Three strictly correlated electrons in a dot of 15 squares

In the continuous plane, the density ρ is constant on unit squares, listed with their lowest corners: A (3,0) 0.05, B (0,1) 0.05, C (1,1) 0.15, D (2,1) 0.2, E (3,1) 0.2, F (1,2) 0.25, G (2,2) 0.4, H (3,2) 0.3, J (1,3) 0.25, K (2,3) 0.4, L (3,3) 0.3, M (2,4) 0.2, P (3,4) 0.15, Q (4,4) 0.05, R (2,5) 0.05. Pairs at distance d repel with w = 1/d. V is the least mean repulsion of any plan, a joint distribution of the 3 positions with density ρ.

Bounds on V are rounded outwards (lower ones down, upper ones up). Gaps come from the printed numbers.

With ∫rρ = (7.85, 8.7) and ∫r²ρ = 51.60, the mean d² of a pair is at most (51.60 − 137.31/3) = 5.83, which would need a fixed centre of mass. As w is falling and convex in d², V ≥ 1.242.

A plan on cell centres becomes a continuous one, with the same distances, when all particles slide together across their cells. This one gives V ≤ 1.540:
probability | cells | d² | repulsion, rounded
0.05 | AGP | 5, 16, 5 | 0.4472 + 0.2500 + 0.4472 = 1.1444
0.05 | BGL | 5, 13, 2 | 0.4472 + 0.2774 + 0.7071 = 1.4317
0.15 | CHK | 5, 5, 2 | 0.4472 + 0.4472 + 0.7071 = 1.6015
0.1 | DJL | 5, 5, 4 | 0.4472 + 0.4472 + 0.5000 = 1.3944
0.05 | DKP | 4, 10, 2 | 0.5000 + 0.3162 + 0.7071 = 1.5233
0.05 | DKQ | 4, 13, 5 | 0.5000 + 0.2774 + 0.4472 = 1.2246
0.1 | EFK | 5, 5, 2 | 0.4472 + 0.4472 + 0.7071 = 1.6015
0.1 | EGM | 2, 10, 4 | 0.7071 + 0.3162 + 0.5000 = 1.5233
0.05 | FHK | 4, 2, 2 | 0.5000 + 0.7071 + 0.7071 = 1.9142
0.1 | FHM | 4, 5, 5 | 0.5000 + 0.4472 + 0.4472 = 1.3944
0.1 | GJL | 2, 2, 4 | 0.7071 + 0.7071 + 0.5000 = 1.9142
0.05 | GJP | 2, 5, 5 | 0.7071 + 0.4472 + 0.4472 = 1.6015
0.05 | GLR | 2, 9, 5 | 0.7071 + 0.3333 + 0.4472 = 1.4876

For a lower bound, take any plan and round each coordinate up or down at random, independently and without bias, to a mesh of spacing h. That adds a variance of h²/6 on average, so if w″ ≤ κ the repulsion rises by at most κh²/6 for each pair and axis, or κh² in all. Lowering 1/d to (3c² − d²)/(2c³) for d < c makes κ = 2/c³. Whatever the plan, each cell's weight goes equally to its corners, giving node occupations m. So for any potential u on the nodes, the rounded plan costs at least the mesh bound, Σmu + min(repulsion − Σu), minimized over all their configurations. For h = 1 and c = 2.3, with an optimal u rounded:
y = 0, x = 3, 4: m = 0.0125, 0.0125; u = 0.058, 0.022
y = 1, x = 0, 1, 2, 3, 4: m = 0.0125, 0.05, 0.0875, 0.1125, 0.0625; u = 0, 0.152, 0.263, 0.287, 0.176
y = 2, x = 0, 1, 2, 3, 4: m = 0.0125, 0.1125, 0.25, 0.275, 0.125; u = 0.078, 0.321, 0.51, 0.525, 0.349
y = 3, x = 1, 2, 3, 4: m = 0.125, 0.325, 0.35, 0.15; u = 0.383, 0.6, 0.624, 0.408
y = 4, x = 1, 2, 3, 4, 5: m = 0.0625, 0.2125, 0.2625, 0.125, 0.0125; u = 0.304, 0.505, 0.505, 0.343, 0.125
y = 5, x = 2, 3, 4, 5: m = 0.0625, 0.1, 0.05, 0.0125; u = 0.257, 0.267, 0.157, 0.042
y = 6, x = 2, 3: m = 0.0125, 0.0125; u = 0.043, 0.053
Rounded down, Σmu is 1.3056 and the minimum is −0.0427, with particles at (4, 2), (2, 3) and (2, 4).

Finer meshes, with upper bounds from sliding plans across cells of side h (the best of which stands for V in gap/V), give
h | nodes | c | mesh bound | κh², rounded up | V ≥ | V ≤ | gap/V | time
1 | 27 | 2.3 | 1.262 | 0.165 | 1.097 | 1.540 | 31% | 0.05 s
1/2 | 83 | 1.9 | 1.357 | 0.073 | 1.284 | 1.441 | 11% | 0.2 s
1/3 | 169 | 1.8 | 1.379 | 0.039 | 1.340 | 1.426 | 6.0% | 0.8 s
1/4 | 285 | 1.8 | 1.382 | 0.022 | 1.360 | 1.422 | 4.4% | 3 s

Averages over the finest plan (uncertified):
one electron in | the others' centre | nearest neighbour
A, around (3.5, 0.5) | (2.7, 3.3) | 2.5
B, around (0.5, 1.5) | (2.8, 3.2) | 2.6
C, around (1.5, 1.5) | (2.9, 3.5) | 2.1
D, around (2.5, 1.5) | (2.9, 3.7) | 1.9
E, around (3.5, 1.5) | (2.4, 3.4) | 2.0
F, around (1.5, 2.5) | (3.1, 3.0) | 1.8
G, around (2.5, 2.5) | (2.7, 3.2) | 1.8
H, around (3.5, 2.5) | (2.0, 3.1) | 1.7
J, around (1.5, 3.5) | (3.1, 2.8) | 1.8
K, around (2.5, 3.5) | (2.7, 2.5) | 1.7
L, around (3.5, 3.5) | (2.2, 2.5) | 1.8
M, around (2.5, 4.5) | (2.6, 2.2) | 1.9
P, around (3.5, 4.5) | (2.4, 2.3) | 2.0
Q, around (4.5, 4.5) | (2.4, 2.6) | 2.5
R, around (2.5, 5.5) | (2.5, 2.4) | 2.5